Contact forces on a line: energy bounds for ABC with masses 1 : 1 : 4

Particles on a continuous line, at zero total momentum, have H = Σpᵢ²/2mᵢ − Σgᵢⱼ δ(xᵢ − xⱼ), with ħ = 1, masses m_A = 1, m_B = 1 and m_C = 4, and couplings g_AC = 1, g_BC = 3 and g_AB = 1, 2 or 5. Bound the bottom E of the spectrum of ABC, and test its stability.

Bounds given as decimals are rounded outwards (lower ones down, upper ones up), and decimal values of ε down. Percentages come from the printed numbers.

Pairs. If the kinetic energy is shared out as Σaᵢⱼpᵢⱼ², with pᵢⱼ conjugate to xᵢ − xⱼ, each attractive pair contributes at least −g²/4a. With μ the reduced mass, the naive a = 1/(4μ) drops the pairs' overall motion, and Hall and Post's a = (mᵢ + mⱼ)/(2μΣm) does not. Their optimized version also mixes spectators' momenta into each pᵢⱼ (particles are numbered alphabetically). Percentages are gaps to the best upper bound, relative to its size.
For g_AB = 1, the attractive pairs AB, AC and BC get a = (1/2, 5/16, 5/16) and E ≥ −1/2 − 4/5 − 36/5 = −17/2 (75%), or a = (1/3, 25/48, 25/48) and E ≥ −3/4 − 12/25 − 108/25 = −111/20 (14%). With p₁₂ = (p₁ − p₂)/2 − (2/7)p₃, p₁₃ = (p₁ − p₃)/2 − (5/12)p₂ and p₂₃ = (p₂ − p₃)/2 − (1/4)p₁, the shares can be a = (0.3438, 0.3748, 0.6066), rounded down, and E ≥ −5.104 (5.1%).
For g_AB = 2, the attractive pairs AB, AC and BC get a = (1/2, 5/16, 5/16) and E ≥ −2 − 4/5 − 36/5 = −10 (63%), or a = (1/3, 25/48, 25/48) and E ≥ −3 − 12/25 − 108/25 = −39/5 (27%). With p₁₂ = (p₁ − p₂)/2 − (3/14)p₃, p₁₃ = (p₁ − p₃)/2 − (1/3)p₂ and p₂₃ = (p₂ − p₃)/2 − (1/6)p₁, the shares can be a = (0.55103, 0.28027, 0.57223), rounded down, and E ≥ −6.639 (8.5%).
For g_AB = 5, the attractive pairs AB, AC and BC get a = (1/2, 5/16, 5/16) and E ≥ −25/2 − 4/5 − 36/5 = −41/2 (64%), or a = (1/3, 25/48, 25/48) and E ≥ −75/4 − 12/25 − 108/25 = −471/20 (88%). With p₁₂ = (p₁ − p₂)/2 − (3/28)p₃, p₁₃ = (p₁ − p₃)/2 − (1/15)p₂ and p₂₃ = (p₂ − p₃)/2 + (1/24)p₁, the shares can be a = (0.8460, 0.1778, 0.4610), rounded down, and E ≥ −13.68 (9.4%).

Orderings. Cut space into the orderings of the particles, and split each contact's g into shares y and y′ for the two orderings that meet there. In one ordering, give the particles numbers u that step up by y from left to right. Completing the squares |∂ᵢΨ + 2mᵢuᵢΨ|², with Σmu shifted to 0, absorbs those shares and leaves the energy ε = −2[Σmu² − (Σmu)²/Σm], so E ≥ min ε. One choice is y = g/2. Another is Barta's, 2mᵢuᵢ = −∂ᵢ ln ψ for ψ = exp(−Σκᵢⱼ|xᵢ − xⱼ|) with κ = μg, and then ε is ψ's local energy. Mirror images are counted together.
For g_AB = 1, κ = 1/2 (AB), 4/5 (AC) and 12/5 (BC).
ordering | ε for y = g/2 | 2mu from ψ | its ε
ABC | −101/12 | −13/10, −19/10, 16/5 | −3.930
ACB | −14/3 | −13/10, −8/5, 29/10 | −5.370
BAC | −7/4 | −29/10, −3/10, 16/5 | −5.530
Halving is limited by ABC, where u = (0, 1/2, 2) and E ≥ −2[65/4 − (17/2)²/6] = −101/12 (73%). Barta's choice is limited by BAC, and gives E ≥ −5.530 (14%).
For g_AB = 2, κ = 1 (AB), 4/5 (AC) and 12/5 (BC).
ordering | ε for y = g/2 | 2mu from ψ | its ε
ABC | −35/3 | −9/5, −7/5, 16/5 | −97/25
ACB | −14/3 | −9/5, −8/5, 17/5 | −193/25
BAC | −11/3 | −17/5, 1/5, 16/5 | −177/25
Halving is limited by ABC, where u = (0, 1, 5/2) and E ≥ −2[26 − 11²/6] = −35/3 (91%). Barta's choice is limited by ACB, and gives E ≥ −193/25 (26%).
For g_AB = 5, κ = 5/2 (AB), 4/5 (AC) and 12/5 (BC).
ordering | ε for y = g/2 | 2mu from ψ | its ε
ABC | −317/12 | −33/10, 1/10, 16/5 | −6.73
ACB | −14/3 | −33/10, −8/5, 49/10 | −17.77
BAC | −173/12 | −49/10, 17/10, 16/5 | −14.73
Halving is limited by ABC, where u = (0, 5/2, 4) and E ≥ −2[281/4 − (37/2)²/6] = −317/12 (111%). Barta's choice is limited by ACB, and gives E ≥ −17.77 (42%).

Best shares. Maximizing min ε, with y + y′ ≥ g at each contact, is a convex problem, whose solution is rounded here. The last column compares its multipliers with the orderings' probabilities in the best one-term trial state, each rounded so that they add up to 1. For g_AB = 1:
ordering | y | ε | probability
ABC | −0.221, 1.455 | −4.870 | 0.346 / 0.373
ACB | 0.485, 1.545 | −4.870 | 0.454 / 0.440
BAC | 1.221, 0.515 | −4.869 | 0.200 / 0.187
So E ≥ −4.870 (0.31%, 0.07 s).
For g_AB = 2:
ordering | y | ε | probability
ABC | 0.352, 1.331 | −6.181 | 0.325 / 0.372
ACB | 0.684, 1.669 | −6.184 | 0.433 / 0.407
BAC | 1.648, 0.316 | −6.182 | 0.242 / 0.221
So E ≥ −6.184, and with six decimals in y, E ≥ −6.182 (1.0%, 0.02 s).
For g_AB = 5:
ordering | y | ε | probability
ABC | 2.06, 0.75 | −12.70 | 0.321 / 0.387
ACB | 1.23, 2.25 | −12.81 | 0.368 / 0.311
BAC | 2.94, −0.23 | −12.75 | 0.311 / 0.302
So E ≥ −12.81, and with six decimals in y, E ≥ −12.75 (1.9%, 0.02 s).

Upper bounds. The state exp(−Σ c × gap between neighbours) is continuous if each rate c depends only on the two groups that the gap separates, and an ordering then has weight Π1/c, as does its mirror image.
For g_AB = 1, ψ has c = 13/10 (A|BC), 29/10 (B|AC) and 16/5 (C|AB), and the weighted mean of its unrounded ε gives E ≤ −4.833. Rates (1.4, 2.8, 3.3) give −4.848, and a sum of six such terms gives −4.855 (0.9 s).
For g_AB = 2, ψ has c = 9/5 (A|BC), 17/5 (B|AC) and 16/5 (C|AB), and the weighted mean of its ε gives E ≤ −211/35. Rates (1.9, 3.2, 3.5) give −6.087, and a sum of six such terms gives −6.121 (0.7 s).
For g_AB = 5, ψ has c = 33/10 (A|BC), 49/10 (B|AC) and 16/5 (C|AB), and the weighted mean of its unrounded ε gives E ≤ −923/76. Rates (3.6, 4.6, 3.7) give −12.38, and a sum of six such terms gives −12.51 (0.6 s).

Result. The same method bounds the fragments, whose energies are the break-up thresholds. For g_AB = 1, −4.870 ≤ E ≤ −4.855. The thresholds obey E(BC) ≥ −18/5, E(AC) ≥ −2/5 and E(AB) ≥ −1/4, so ABC is stable by at least 1.2. For g_AB = 2, −6.182 ≤ E ≤ −6.121. The thresholds obey E(BC) ≥ −18/5, E(AB) ≥ −1 and E(AC) ≥ −2/5, so ABC is stable by at least 2.5. For g_AB = 5, −12.75 ≤ E ≤ −12.51. The thresholds obey E(AB) ≥ −25/4, E(BC) ≥ −18/5 and E(AC) ≥ −2/5, so ABC is stable by at least 6.2.